Six-state clock model on the hcp lattice, with J₁, J₁′, J₂ and J₃

The infinite hcp lattice consists of the integer points (x, y, z) with x − y ≡ 0 mod 3 for even z and x − y ≡ 1 mod 3 for odd z, with metric R² = x² + xy + y² + 2z². Each site has an angle φ that is a multiple of 60°, and H = Σ 2J cos(φᵢ − φⱼ), counting each pair once, with couplings labelled by symmetry class.

class | R² | example | pairs per site
1 | 3 | (0,0,0) to (1,1,0), Δz = 0 | 3
1′ | 3 | (0,0,0) to (1,0,1), Δz = ±1 | 3
2 | 6 | (0,0,0) to (0,2,1) | 3
3 | 8 | (0,0,0) to (0,0,2) | 1

Bound the ground-state energy per site, E₀, for (J₁, J₁′, J₂, J₃) = (1, −1, 1, −1), (−12, 7, −8, 7), (3, 2, 1, −1), (3, 3, 1, 2) and (3, 3, −2, 3).

With spatial averages C = ⟨2cos(φᵢ − φⱼ)⟩, the energy per site is E = 3J₁C₁ + 3J₁′C₁′ + 3J₂C₂ + J₃C₃. An inequality that holds in every state of a small cluster can be averaged over all the cluster's symmetry images. That makes it a linear constraint on these moments in any configuration, periodic or not. Below, a, b, c, … are the values on a cluster's sites, in order, and brackets give the classes of their pairs. Each step adds a constraint that the last optimum violates, and minimizes E again. The steps were picked from a wider search, with the final certificate known.

For (1, −1, 1, −1), E = 3C₁ − 3C₁′ + 3C₂ − C₃. Term by term, E ≥ −20 at the moments (C₁, C₁′, C₂, C₃) = (−2, 2, −2, 2).
On the equilateral triangle a (0,0,0), b (1,1,0), c (1,0,1) [ab in class 1; ac, bc in 1′], with [ab] for 2cos(a − b), 2[ab] − 3[ac] − 3[bc] ≥ −8 in all 6³ states, so L₁ = 4 + C₁ − 3C₁′ ≥ 0. It was −4 at the last optimum; now linear programming gives E ≥ −16 at (−2, 2/3, −2, 2).
On the right triangle a (0,0,0), b (1,1,0), c (0,2,1) [ab in 1; bc in 1′; ac in 2], [ab] + 2[ac] + [bc] ≥ −4 in all 6³ states, so L₂ = 4 + C₁ + C₁′ + 2C₂ ≥ 0. It was −4/3; now E ≥ −14 at (−2, 2/3, −4/3, 2).
On (0,0,0), (1,1,0), (−1,2,0) [all pairs in class 1], [ab] + [ac] + [bc] ≥ −3 in all 6³ states, so L₃ = 1 + C₁ ≥ 0. It was −1, but (−1, 1, −2, 2) still reaches −14.
On the regular tetrahedron a (2,−1,0), b (0,0,0), c (1,1,0), d (1,0,1) [ab, ac, bc in 1; ad, bd, cd in 1′], 2[ab] + 2[ac] − 3[ad] + 2[bc] − 3[bd] − 3[cd] ≥ −10 in all 6⁴ states, so L₄ = 10 + 6C₁ − 9C₁′ ≥ 0. It was −5; now E ≥ −12 at (−2/3, 2/3, −2, 2).
The certificate is E + 12 = (3/5)L₂ + (2/5)L₄ + (9/5)(2 + C₂) + (2 − C₃), in which no term is negative. From above, a search of periodic cells suggests φ = 300° where x + y + z ≡ 0 mod 2; otherwise φ = 120° (4-site cell). Per cell 2cos(φᵢ − φⱼ) sums to −8 over 12, 8 over 12, −24 over 12 and 8 over 4 pairs, which matches the optimum, so E₀ = −12.
Relative to the ordering energy (a uniformly random configuration’s energy minus this one’s), 12, the gap went 67%, 33%, 17%, 17%, 0, and dropping one constraint reopens it to 2.8% (L₂) or 17% (L₄). For general couplings the multipliers are (9J₁ + 6J₁′)/5 on L₂, (J₁ − J₁′)/5 on L₄, (15J₂ − 18J₁ − 12J₁′)/5 on (2 + C₂) and −J₃ on (2 − C₃). Varying J₁′ alone, the proof holds for −3/2 ≤ J₁′ ≤ −1/4.

For (−12, 7, −8, 7), E = −36C₁ + 21C₁′ − 24C₂ + 7C₃. With L₁ to L₄, E ≥ −176 at (2, −2, 2, −2).
On the sites of L₂, −2[ab] − [ac] + [bc] ≥ −4 in all 6³ states, so L₅ = 4 − 2C₁ + C₁′ − C₂ ≥ 0. It was −4; now E ≥ −104 at (0, −2, 2, −2).
On (0,0,0), (0,2,1), (0,0,2) [ab, bc in 2; ac in 3], −[ab] + 2[ac] − [bc] ≥ −4 in all 6³ states, so L₆ = 2 − C₂ + C₃ ≥ 0. It was −2; now E ≥ −92 at (1, −2, 0, −2).
On (0,0,0), (1,0,1), (0,0,2) [ab, bc in 1′; ac in 3], [ab] + 2[ac] + [bc] ≥ −4 in all 6³ states, so L₇ = 2 + C₁′ + C₃ ≥ 0. It was −2; now E ≥ −90 at (0, −2, 2, 0).
On the sites of L₂, −[ab] − 2[ac] + [bc] ≥ −4 in all 6³ states, so L₈ = 4 − C₁ + C₁′ − 2C₂ ≥ 0. It was −2; now E ≥ −88 at (1, −1, 1, −1).
On the square a (0,0,0), b (1,1,0), c (−1,1,1), d (0,2,1) [ab, cd in 1; ac, bd in 1′; ad, bc in 2], −[ab] + [ac] − [ad] − [bc] + [bd] − [cd] ≥ −4 in all 6⁴ states, so L₉ = 2 − C₁ + C₁′ − C₂ ≥ 0. It was −1; now E ≥ −86 at (2, 0, 0, −2).
The certificate is E + 86 = 3L₆ + 21L₉ + 15(2 − C₁) + 4(2 + C₃). Take φ = 240° where z ≡ 0, 1 mod 4; otherwise φ = 60° (4-site cell). Per cell 2cos(φᵢ − φⱼ) sums to 24 over 12, 0 over 12, 0 over 12 and −8 over 4 pairs, which matches the optimum, so E₀ = −86.
Relative to the ordering energy, 86, the gap went 105%, 21%, 7.0%, 4.7%, 2.3%, 0, and dropping one constraint reopens it to 7.0% (L₆) or 2.3% (L₉). As C₁′ = −L₆ + L₉ − (2 − C₁) + (2 + C₃), any configuration within ε of E₀ has −(1/3)ε ≤ C₁′ ≤ (1/4)ε.

For (3, 2, 1, −1), E = 9C₁ + 6C₁′ + 3C₂ − C₃. With L₁ to L₉, E ≥ −49/2 at (−1, −2, −1/2, 2).
On the sites of L₁, 2[ab] + 3[ac] + 3[bc] ≥ −8 in all 6³ states, so L₁₀ = 4 + C₁ + 3C₁′ ≥ 0. It was −3; now E ≥ −20 at (−1, −1, −1, 2).
On the tetrahedron a (0,0,0), b (1,1,0), c (−1,2,0), d (1,0,1) [ab, ac, bc in 1; ad, bd in 1′; cd in 2], 2[ab] + 2[ac] + [ad] + 2[bc] + [bd] + [cd] ≥ −6 in all 6⁴ states, so L₁₁ = 6 + 6C₁ + 2C₁′ + C₂ ≥ 0. It was −3; now E ≥ −82/5 at (−2/5, −6/5, −6/5, 2).
On the sites of L₉, [ab] + [ac] + [ad] + [bc] + [bd] + [cd] ≥ −4 in all 6⁴ states, so L₁₂ = 2 + C₁ + C₁′ + C₂ ≥ 0. It was −4/5; now E ≥ −104/7 at (−4/7, −8/7, −2/7, 2).
On the sites of L₄, 2[ab] + 2[ac] + 3[ad] + 2[bc] + 3[bd] + 3[cd] ≥ −10 in all 6⁴ states, so L₁₃ = 10 + 6C₁ + 9C₁′ ≥ 0. It was −26/7; now E ≥ −14 at (−2/3, −2/3, −2/3, 2).
On the regular octahedron a (0,0,0), b (1,1,0), c (−1,2,0), d (1,0,1), e (−1,1,1), f (0,2,1), add these lines, whose means follow the arrows:
  [ab] + [ac] + [bc] + [de] + [df] + [ef] → 6C₁
  [ad] + [ae] + [bd] + [bf] + [ce] + [cf] → 6C₁′
  [af] + [be] + [cd] → 3C₂
Over 6⁶ states the least sum is −6, so L₁₄ = 2 + 2C₁ + 2C₁′ + C₂ ≥ 0. It was −4/3; now E ≥ −11 at (−1, −4/9, 8/9, 2).
The certificate is E + 11 = 3L₃ + 3L₁₄ + (2 − C₃). Take φ = 300° where x ≡ 0 mod 3; φ = 180° for 2; otherwise φ = 60° (6-site cell). Per cell 2cos(φᵢ − φⱼ) sums to −18 over 18, 0 over 18, 0 over 18 and 12 over 6 pairs, and the moments are (−1, 0, 0, 2), so E₀ = −11.
Relative to the ordering energy, 11, the gap went 123%, 82%, 49%, 35%, 27%, 0, and dropping one constraint reopens it to 27% (L₁₄). Dropping just L₃ costs nothing. The simpler choice of φ = 300° where x + y + z ≡ 0 mod 2; otherwise φ = 120° (4-site cell) has moments (−2/3, 2/3, −2, 2), so the certificate's nonzero term is L₃ = 1/3, and it lies 3·(1/3) = 1 above the lower bound.

For (3, 3, 1, 2), E = 9C₁ + 9C₁′ + 3C₂ + 2C₃. With L₁ to L₁₄, E ≥ −13 at (−1, 0, 0, −2).
The certificate is E + 13 = (3/2)L₆ + (9/2)L₁₄ + (1/2)(2 + C₃). Take φ = 300° where 4x + 3z ≡ 0, 1 mod 12; φ = 240° for 2, 3; φ = 180° for 4, 5; φ = 120° for 6, 7; φ = 60° for 8, 9; otherwise φ = 0° (12-site cell). Per cell 2cos(φᵢ − φⱼ) sums to −36 over 36, 0 over 36, 0 over 36 and −24 over 12 pairs, which matches the optimum, so E₀ = −13.
Relative to the ordering energy, 13, dropping one constraint reopens the gap to 3.4% (L₆) or 28% (L₁₄). For general couplings the multipliers are 3J₁ − 3J₁′ on L₃, (3J₁′ − 6J₂)/2 on L₆, 3J₁′/2 on L₁₄ and (6J₂ + 2J₃ − 3J₁′)/2 on (2 + C₃). Varying J₂ alone, the proof holds for 5/6 ≤ J₂ ≤ 3/2.

For (3, 3, −2, 3), E = 9C₁ + 9C₁′ − 6C₂ + 3C₃. With L₁ to L₁₄, E ≥ −25 at (−1, −4/9, 2, 0).
On the sites of L₆, −3[ab] + 2[ac] − 3[bc] ≥ −8 in all 6³ states, so L₁₅ = 4 − 3C₂ + C₃ ≥ 0. It was −2; now E ≥ −22 at (−1, −4/9, 1, −1).
On a (1,0,−1), b (2,−1,0), c (0,0,0), d (3,0,0), e (1,1,0), f (1,0,1), add:
  4[be] + 3([bc] + [ce]) + [bd] + [de] → 12C₁
  2([ab] + [ac] + [ae] + [bf] + [cf] + [ef]) → 12C₁′
  −([ad] + [df]) → −2C₂
  2[af] → 2C₃
Over 6⁶ states the least sum is −16, so L₁₆ = 8 + 6C₁ + 6C₁′ − C₂ + C₃ ≥ 0. It was −8/3; now E ≥ −18 at (−1, −1/3, 2, 2).
The certificate is E + 18 = (3/2)L₁₅ + (3/2)L₁₆. Take φ = 240° where x + y ≡ 0 mod 2; otherwise φ = 60° (4-site cell). Per cell 2cos(φᵢ − φⱼ) sums to −8 over 12, −8 over 12, 24 over 12 and 8 over 4 pairs, and the moments are (−2/3, −2/3, 2, 2), so E₀ = −18.
Relative to the ordering energy, 18, the gap went 39%, 22%, 0, and dropping one constraint reopens it to 17% (L₁₅) or 22% (L₁₆). The simpler choice of φ = 300° where z ≡ 0 mod 2; otherwise φ = 120° (2-site cell) has moments (2, −2, −2, 2), so the certificate's nonzero terms are L₁₅ = 12 and L₁₆ = 12, and it lies (3/2)·12 + (3/2)·12 = 36 above the lower bound.

The searches whose results were kept took 1 s.